Conditions for an energy difference from 2-RDM bounds: 6 electrons in 6 orbitals of dihydroxycarbene with its C–O3–H5 angle at 125°

Dihydroxycarbene (CH₂O₂, SMILES O[C]O, with its heavy atoms numbered from the left), with its C–O3–H5 angle set to 125°. Bond lengths in Å: C–O3 1.29; O3–H5 0.99. We keep 6 electrons in 6 localized RHF/def2-SVP orbitals, and freeze the other 18. Filled in the mean field: 1 = σ(C–O3), 2 = σ(O3–H5), 3 = p(O3). Empty: 4 = p(C), 5 = σ*(O3–H5), 6 = σ*(C–O3).

H = Σ h_pq E_pq + ½ Σ (pq|rs)(E_pq E_rs − δ_qr E_ps), where E_pq = a_p†a_q + b_p†b_q, and a and b annihilate up and down electrons. Our bounds are for this finite model, defined by these rounded integrals, with h_pq = h_qp, (pq|rs) = (qp|rs) = (rs|pq) and all others zero. Repulsion integrals under 15 were replaced by their mean field. All energies are in millihartree.
h11 = −4432, h22 = −4105, h33 = −3739, h44 = −2193, h55 = −2727, h66 = −2607, h12 = −315, h15 = −4, h16 = 596, h25 = −677, h26 = 40, h34 = 432, h56 = −71
(11|11) = 904, (11|22) = 560, (11|33) = 669, (11|44) = 504, (11|55) = 490, (11|66) = 734, (22|22) = 839, (22|33) = 614, (22|44) = 340, (22|55) = 699, (22|66) = 476, (33|33) = 704, (33|44) = 414, (33|55) = 526, (33|66) = 563, (44|44) = 569, (44|55) = 308, (44|66) = 537, (55|55) = 666, (55|66) = 424, (66|66) = 690
(12|12) = 29, (13|13) = 78, (14|14) = 18, (15|15) = 24, (16|16) = 168, (23|23) = 51, (25|25) = 175, (26|26) = 20, (34|34) = 71, (35|35) = 21, (36|36) = 28, (46|46) = 38, (56|56) = 19
(11|12) = 22, (11|15) = −32, (11|16) = −104, (11|25) = 151, (11|26) = −28, (11|34) = −52, (11|56) = 36, (22|12) = 40, (22|15) = 28, (22|16) = −131, (22|25) = 103, (22|34) = −116, (22|56) = 21, (33|12) = 27, (33|16) = −136, (33|25) = 158, (33|34) = −116, (33|56) = 35, (44|16) = 62, (44|25) = 60, (44|26) = −23, (44|34) = 50, (55|12) = 16, (55|15) = 19, (55|16) = −110, (55|25) = 29, (55|34) = −93, (55|56) = 23, (66|15) = −27, (66|16) = −23, (66|25) = 122, (66|26) = −24, (66|56) = 29
(12|15) = 19, (12|16) = −17, (12|25) = 19, (12|26) = −16, (13|23) = 32, (13|36) = −25, (13|46) = 35, (14|36) = 18, (14|46) = 17, (15|56) = −17, (16|25) = −65, (16|34) = 83, (16|56) = −20, (23|24) = −20, (23|35) = 26, (25|34) = −46, (25|56) = 19

Let Δ be the energy of the lowest triplet with 6 electrons less that of the lowest singlet with 6, which is a spin gap within these orbitals. The difference of two lower bounds only estimates Δ. A rigorous window takes each lower bound against the other state's upper bound, so its width is the sum of the two gaps. Which conditions narrow it? The variational 2-RDM (two-electron reduced density matrix) lower bound, or bootstrap, is a semidefinite program. Its unknowns are the one- and two-body moments (expectation values), and it minimizes ⟨H⟩ under conditions that the true state meets. The moments that it finds, the minimizer, need not be those of any state. They can be taken real, and averaged over spin rotations and the changes of orbitals' signs that leave H unchanged. For an open shell, averaging over rotations makes the program smaller but the bound weaker. We start with the sum rules ⟨N⟩ = 6, ⟨E_pq N⟩ = 6⟨E_pq⟩ and ⟨S²⟩ = 0 for the singlet, or ⟨N⟩ = 6, ⟨E_pq N⟩ = 6⟨E_pq⟩ and ⟨S²⟩ = 2 for the triplet, and with ⟨O†O⟩ ≥ 0 for every O that removes two electrons (the P condition), adds two (Q) or moves one (G). At each step we try further conditions, going on to larger ones, up to a limit, if none gains much. We shortlist them by their results, and from that list keep for both states the cheapest that narrows the window at least half as much as the best. Where a cost differs between the states we give the larger.

For orbital 1, say, α1 = a1†a1, β1 = b1†b1, α1′ = 1 − α1, n1 = E11, m1 = 2 − n1, q1 = n1 − 1, S1 is its spin, and z1, s1 and d1 project on zero, single and double occupation. Numbers are computed in floating point unless they are called proved. Proved bounds are rounded outwards. Unproved energies and gains can be off by 1 in their last digit, as we round them so that they add up. Working uses the printed numbers, an expectation value given without working uses the unrounded moments, and a 0 may be a small number rounded.

The upper bounds come from trial states. Their main configurations are given as the number of electrons in each orbital, with their weights rounded down.
With 6 electrons, the lowest singlet eigenvector is at −15097.377, with 222000 97.5%, 202020 0.67%, 121101 0.47%, 022002 0.30%, 220200 0.28%, 221100 0.27%.
With 6 electrons, the lowest triplet eigenvector is at −14703.076, with 221100 96.1%, 121101 1.9%, 201120 0.58%, 211110 0.53%, 122001 0.22%, 211101 0.16%.
They put Δ at 394.301.

Step 1. P, Q and G leave gaps of 1.817 and 53.864. So the difference of the two lower bounds has an error of −52.047, and the window on Δ has width 55.681.

We look at the singlet. We show a few of the moments, rounded, in units of 10⁻⁴. We mostly pick ones that differ a lot from the trial state's, or that a test below depends on.
moment | meaning | trial state | minimizer
m2m3 | holes in σ(O3–H5) times holes in p(O3) | 23 | 69
m2n5 | holes in σ(O3–H5) times electrons in σ*(O3–H5) | 313 | 336
m3n5 | holes in p(O3) times electrons in σ*(O3–H5) | 27 | 86
n4n5 | electrons in p(C) times electrons in σ*(O3–H5) | 22 | 61
E21² | a pair from σ(C–O3) to σ(O3–H5) | 20 | 47
E61² | a pair from σ(C–O3) to σ*(C–O3) | −1107 | −1140
E41E63 | electrons from σ(C–O3) to p(C) and from p(O3) to σ*(C–O3) | 310 | 220
Against the trial state, the minimizer changes the terms of H that move no electrons by +3.43. Among the others, it saves most on moving two electrons from σ(C–O3) and p(O3) to p(C) and σ*(C–O3) (−1.06), then a pair from σ(C–O3) to σ*(C–O3) (−0.55), then a pair from σ(O3–H5) to σ*(C–O3) (−0.47).
With K = n4 + n5 + n6 electrons excited, ⟨K(K − 1)⟩/⟨K⟩ would be 1 for double excitations alone. It is 0.98 in the trial state and 1.31 in the minimizer, whose excitations come in larger bunches.

To find the numbered tests, we scan thousands of simple inequalities at the minimizer, and pick a few that it breaks, favouring short ones with a large estimated gain.

Erdahl's T1 condition is ⟨O†O + OO†⟩ ≥ 0 for any sum O of products of three annihilators. The three-body terms cancel.
(1) This tests the amplitude for moving a pair from σ(C–O3) to σ(O3–H5) with the T1 operators u = a2b2a5 and v = a1b1a5, writing (u,v) for ⟨u†v + vu†⟩.
(u,u) = ⟨α2β2α5 + α2′β2′α5′⟩ = ⟨½ n5 + z2 − ½ m2n5⟩ = ½(188) + 74 − ½(336) = 0
(v,v) = ⟨α1β1α5 + α1′β1′α5′⟩ = ⟨½ n5 + z1 − ½ m1n5⟩ = ½(188) + 37 − ½(37) = 112.5
(u,v) = ⟨a2†b2†b1a1⟩ = ⟨½ E21²⟩ = ½(47) = 23.5
For O = 6u − v, (O,O) = 36(0) + 112.5 − 12(23.5) = −169.5, which is impossible. The trial state gives 78.

We look at the triplet. The unit is now 10⁻³.
moment | meaning | trial state | minimizer
q4 | excess electrons in p(C) | −2 | −645
s4 | p(C) singly occupied | 997 | 351
m2n5 | holes in σ(O3–H5) times electrons in σ*(O3–H5) | 31 | 279
S3·S5 | spin correlation of p(O3) and σ*(O3–H5) | 1 | 80
E21 | an electron from σ(C–O3) to σ(O3–H5) | 9 | 124
Against the trial state, the minimizer changes the terms of H that move no electrons by −1.94. Among the others, it saves most on moving an electron from σ(C–O3) to σ(O3–H5) (−48.02), then two electrons from σ(C–O3) and p(O3) to p(C) and σ*(C–O3) (−17.61), then a pair from σ(C–O3) to σ*(C–O3) (−14.45).

(2) The spin of p(O3) can couple to σ*(O3–H5) only while that holds one electron, and S3·S5 is −¾ in a singlet and ¼ in a triplet. So S3·S5 ≤ ¼ s5.
⟨¼ s5 − S3·S5⟩ = ¼(293) − 80 = −6.75, which is impossible. The trial state gives 0.4.

(3) An odd number of electrons in σ(C–O3), σ(O3–H5) and σ*(C–O3) leaves a net spin. With Y = m1 + m2 − 2 n5 − n6 + 1 and T = S1 − S2 + S6, Y + 2Tz is odd, so its square is at least 1, and averaging over rotations gives 3Y² + 4T² ≥ 3.
⟨Y²⟩ = ⟨1 + 3 m1 + 3 m2 − n6 + 2 z1 + 2 z2 + 8 d5 + 2 d6 + 2 m1m2 − 4 m1n5 − 2 m1n6 − 4 m2n5 − 2 m2n6 + 4 n5n6⟩ = 1000 + 3(102) + 3(248) − 37 + 2(9) + 2(15) + 8(14) + 2(9) + 2(33) − 4(103) − 2(52) − 4(279) − 2(32) + 4(32) = 689
⟨T²⟩ = ⟨¾ s1 + ¾ s2 + ¾ s6 − 2 S1·S2 + 2 S1·S6 − 2 S2·S6⟩ = ¾(85) + ¾(219) + ¾(20) − 2(4) + 2(−9) − 2(7) = 203
⟨3Y² + 4T² − 3⟩ = 3(689) + 4(203) − 3000 = −121, which is impossible. The trial state gives 45. Mixing in 121/166 ≈ 73% of the trial state would repair it, so alone it can close at most that much of the gap.

T2 is like T1, but for products of a creator followed by two annihilators. Braces limit O to some orbitals. Three sets in braces give the orbitals for each of O's three factors. Doublet or quartet limits O to that spin. We can ask that a few orbitals have a positive reduced density matrix, with only the electron numbers and spins that the other orbitals can complete. Its higher moments are new unknowns, shared with any other condition on those orbitals.
A condition's cost is its number of Lagrange multipliers: one for an equation or inequality, and r(r + 1)/2 for each spin block with r rows, which makes 2034 for P, Q and G. Its gain is the rise in the bound when we add it and solve again.
To search for good orbitals for a type of condition, we estimate the gains of many choices for one state, solve with up to three of the most promising, and list the best for that state. Other candidates may just take the orbitals of a numbered test. In all we solve with 14 conditions, and list 9.
condition | cost | singlet's gain | triplet's gain | error | width
(3) alone | 1 | 0.000 | 0.641 | −51.406 | 55.040
(2) alone | 1 | 0.000 | 1.498 | −50.549 | 54.183
T1 on {5}{1,2}{1,2} | 11 | 0.103 | 0.000 | −52.150 | 55.578
(2) for every choice of orbitals | 30 | 0.000 | 4.627 | −47.420 | 51.054
T1 on {2,3,5} | 37 | 0.097 | 2.011 | −50.133 | 53.573
quartet T2 on {2,4,5} | 45 | 0.136 | 0.000 | −52.183 | 55.545
doublet T1 on {1,2}{3,4}{5,6} | 136 | 0.109 | 8.813 | −43.343 | 46.759
T1 on {1,2}{3,4}{5,6} | 172 | 0.207 | 8.813 | −43.441 | 46.661
density matrices of {1,2,6} and {2,3,5} | 210 | 0.250 | 7.539 | −44.758 | 47.892
We keep (2) for every choice of orbitals, and the gaps become 1.817 and 49.237.

Step 2. The triplet has the larger gap.
moment | meaning | trial state | minimizer
q3 | excess electrons in p(O3) | 2 | 630
q4 | excess electrons in p(C) | −2 | −651
s4 | p(C) singly occupied | 997 | 345
q3q4 | excess electrons in p(O3) times excess electrons in p(C) | −3 | −644
E21 | an electron from σ(C–O3) to σ(O3–H5) | 9 | 131

The negative eigenvalues of the whole T1 matrix, over spin orbitals, add up to −147 in those units, with most weight on products of the orbitals 126 (7%), 334 (7%), 156 (7%) and 146 (6%). Those of T2 add up to −290, led by 3†16 (5%), 1†33 (4%), 2†33 (4%) and 5†16 (4%).

(4) An orbital that is empty or doubly occupied acts as a spin ½ (Anderson's pseudospin), which adding a pair flips. W = ¼[(n1 − 1)(n3 − 1) + (E13² + E31²)] is a product of the pseudospins of σ(C–O3) and p(O3). It is ¼ or −¾ if neither is singly occupied, and otherwise 0. So W ≤ ¼(1 − s3).
⟨¼(1 − s3) − W⟩ = ⟨¼ − ¼ q3 − ¼ s3 + ¼ m1q3 − ½ E31²⟩ = 250 − ¼(630) − ¼(365) + ¼(−8) − ½(4) = −2.75, which is impossible. The trial state gives 0.6.

(5) X = −q3 − q4, or 2 less the electrons in p(O3) and p(C), takes integer values, so X² ≥ X.
⟨X⟩ = ⟨−q3 − q4⟩ = −630 − (−651) = 21
⟨X²⟩ = ⟨2 − s3 − s4 + 2 q3q4⟩ = 2000 − 365 − 345 + 2(−644) = 2
⟨½X(X − 1)⟩ = ½(2) − ½(21) = −9.5, which is impossible. The trial state gives 0.

T2′ extends T2 by letting each of its two squares add its own single annihilators, on any of the same orbitals, to O.
We solve with 29 conditions, and list 10. From a long list like this one we also drop some at random, but never the best of all for that state.
condition | cost | singlet's gain | triplet's gain | error | width
(5) alone | 1 | 0.000 | 1.030 | −46.390 | 50.024
density matrix of {1,3} | 15 | 0.000 | 0.401 | −47.019 | 50.653
(5) for every choice of orbitals | 15 | 0.000 | 1.030 | −46.390 | 50.024
(4) for every choice of orbitals | 30 | 0.000 | 0.460 | −46.960 | 50.594
T1 on {6}{1,2}{1,5,6} | 51 | 0.048 | 3.235 | −44.233 | 47.771
T2′ on {1,6}†{3}{3,4} | 108 | 0.000 | 2.878 | −44.542 | 48.176
density matrix of {1,2,3,6} | 860 | 0.525 | 41.624 | −6.321 | 8.905
T1 on {1,2,3,5,6} | 875 | 0.898 | 8.206 | −40.112 | 41.950
T1 on {1,2,3}{4,5,6}{2,3,4,6} | 1347 | 0.685 | 8.830 | −39.275 | 41.539
all of T1 | 2695 | 1.264 | 11.096 | −37.588 | 38.694
We keep the density matrix of {1,2,3,6}, and the gaps become 1.292 and 7.613.

Step 3. The triplet has the larger gap. The unit is now 10⁻⁴.
moment | meaning | trial state | minimizer
q4 | excess electrons in p(C) | −24 | −131
s4 | p(C) singly occupied | 9973 | 9868
z1 | σ(C–O3) empty | 16 | 43
q4n5 | excess electrons in p(C) times electrons in σ*(O3–H5) | −2 | −158
E52² | a pair from σ(O3–H5) to σ*(O3–H5) | −1548 | −1840

(6) This tests the amplitude for moving two electrons from σ(C–O3) and p(C) to p(O3) and σ*(C–O3) with the T2 operators u = b1†a1a6, v = b3†a1a4 and w = b4†a1a3.
(u,u) = ⟨α1β1′α6 + α1′β1α6′⟩ = ⟨½ m1 − z1 + ⅔ S1·S6⟩ = 8
(v,v) = ⟨α1β3′α4 + α1′β3α4′⟩ = ⟨¼ − ¼ q3 + ¼ q4 + ¼ m1q3 − ¼ m1q4 − ¼ q3q4 + ⅓ S1·S3 + ⅓ S1·S4 + ⅓ S3·S4⟩ = 3317
(w,w) = ⟨α1α3β4′ + α1′α3′β4⟩ = ⟨¼ + ¼ q3 − ¼ q4 − ¼ m1q3 + ¼ m1q4 − ¼ q3q4 + ⅓ S1·S3 + ⅓ S1·S4 + ⅓ S3·S4⟩ = 3370
(u,v) = ⟨−a6†b3†b1a4⟩ = ⟨−⅓ E31E64 − ⅙ E61E34⟩ = 236
(u,w) = ⟨−a6†b4†b1a3⟩ = ⟨−⅓ E41E63 − ⅙ E61E43⟩ = 121
(v,w) = ⟨−a4†b4†b3a3⟩ = ⟨−½ E43²⟩ = 5
For O = 20u − v − w, (O,O) = 400(8) + 3317 + 3370 − 40(236) − 40(121) + 2(5) = −4383, which is impossible. The trial state gives 6744.

(7) This tests the spins and occupations of σ(O3–H5), p(C) and σ*(O3–H5) with the T1 operators u = a2b4a5, v = a2a4b5 and w = b2a4a5.
(u,u) = ⟨α2β4α5 + α2′β4′α5′⟩ = ⟨¼ m2 + ¼ n5 − ¼ m2q4 − ¼ m2n5 + ¼ q4n5 − ⅓ S2·S4 + ⅓ S2·S5 − ⅓ S4·S5⟩ = −5, which is already impossible
(v,v) = ⟨α2α4β5 + α2′α4′β5′⟩ = ⟨¼ m2 + ¼ n5 − ¼ m2q4 − ¼ m2n5 + ¼ q4n5 + ⅓ S2·S4 − ⅓ S2·S5 − ⅓ S4·S5⟩ = 32
(w,w) = ⟨β2α4α5 + β2′α4′α5′⟩ = ⟨¼ m2 + ¼ n5 − ¼ m2q4 − ¼ m2n5 + ¼ q4n5 − ⅓ S2·S4 − ⅓ S2·S5 + ⅓ S4·S5⟩ = 41
(u,v) = ⟨−a4†b5†b4a5⟩ = ⟨⅔ S4·S5⟩ = 20
(u,w) = ⟨−a2†b4†b2a4⟩ = ⟨⅔ S2·S4⟩ = 11
(v,w) = ⟨−a2†b5†b2a5⟩ = ⟨⅔ S2·S5⟩ = −26
For O = 2u − v − w, (O,O) = 4(−5) + 32 + 41 − 4(20) − 4(11) + 2(−26) = −123, which is impossible. The trial state gives 52.

We solve with 10 conditions, and list 7.
condition | cost | singlet's gain | triplet's gain | error | width
(7) with any coefficients | 6 | 0.000 | 0.369 | −5.952 | 8.536
(6) with any coefficients | 6 | 0.000 | 0.232 | −6.089 | 8.673
density matrix of {2,4,5} | 105 | 0.176 | 0.963 | −5.534 | 7.766
quartet T1 | 210 | 0.166 | 0.079 | −6.408 | 8.660
doublet T1 on {2,6}{1,3,5}{1,2,3,4,5} | 780 | 0.266 | 2.436 | −4.151 | 6.203
quartet T2 on {1,2,3,4,6} | 1275 | 0.420 | 0.556 | −6.185 | 7.929
all of T1 | 2695 | 0.757 | 3.933 | −3.145 | 4.215
We keep doublet T1 on {2,6}{1,3,5}{1,2,3,4,5}, and the gaps become 1.026 and 5.177.

For comparison, P, Q and G would leave 0.553 and 38.141 with all of T1 at a cost of 2695, or 0.083 and 38.374 with all of T2′ at a cost of 30201.

For the member of the multiplet with Sz = S, which S₊ annihilates, instead of the average over rotations, P, Q and G alone would cost 5772 and leave an energy gap of 1.167 for the triplet.

For the conditions that we kept, the Lagrange multipliers write H as a constant plus terms with nonnegative expectation values (a sum-of-squares certificate, too long to print). Rounding them and the trial states, checking in exact arithmetic and rounding the result outwards proves −15098.403 ≤ E(singlet) ≤ −15097.377 and −14708.253 ≤ E(triplet) ≤ −14703.076.
So 389.124 ≤ Δ ≤ 395.327.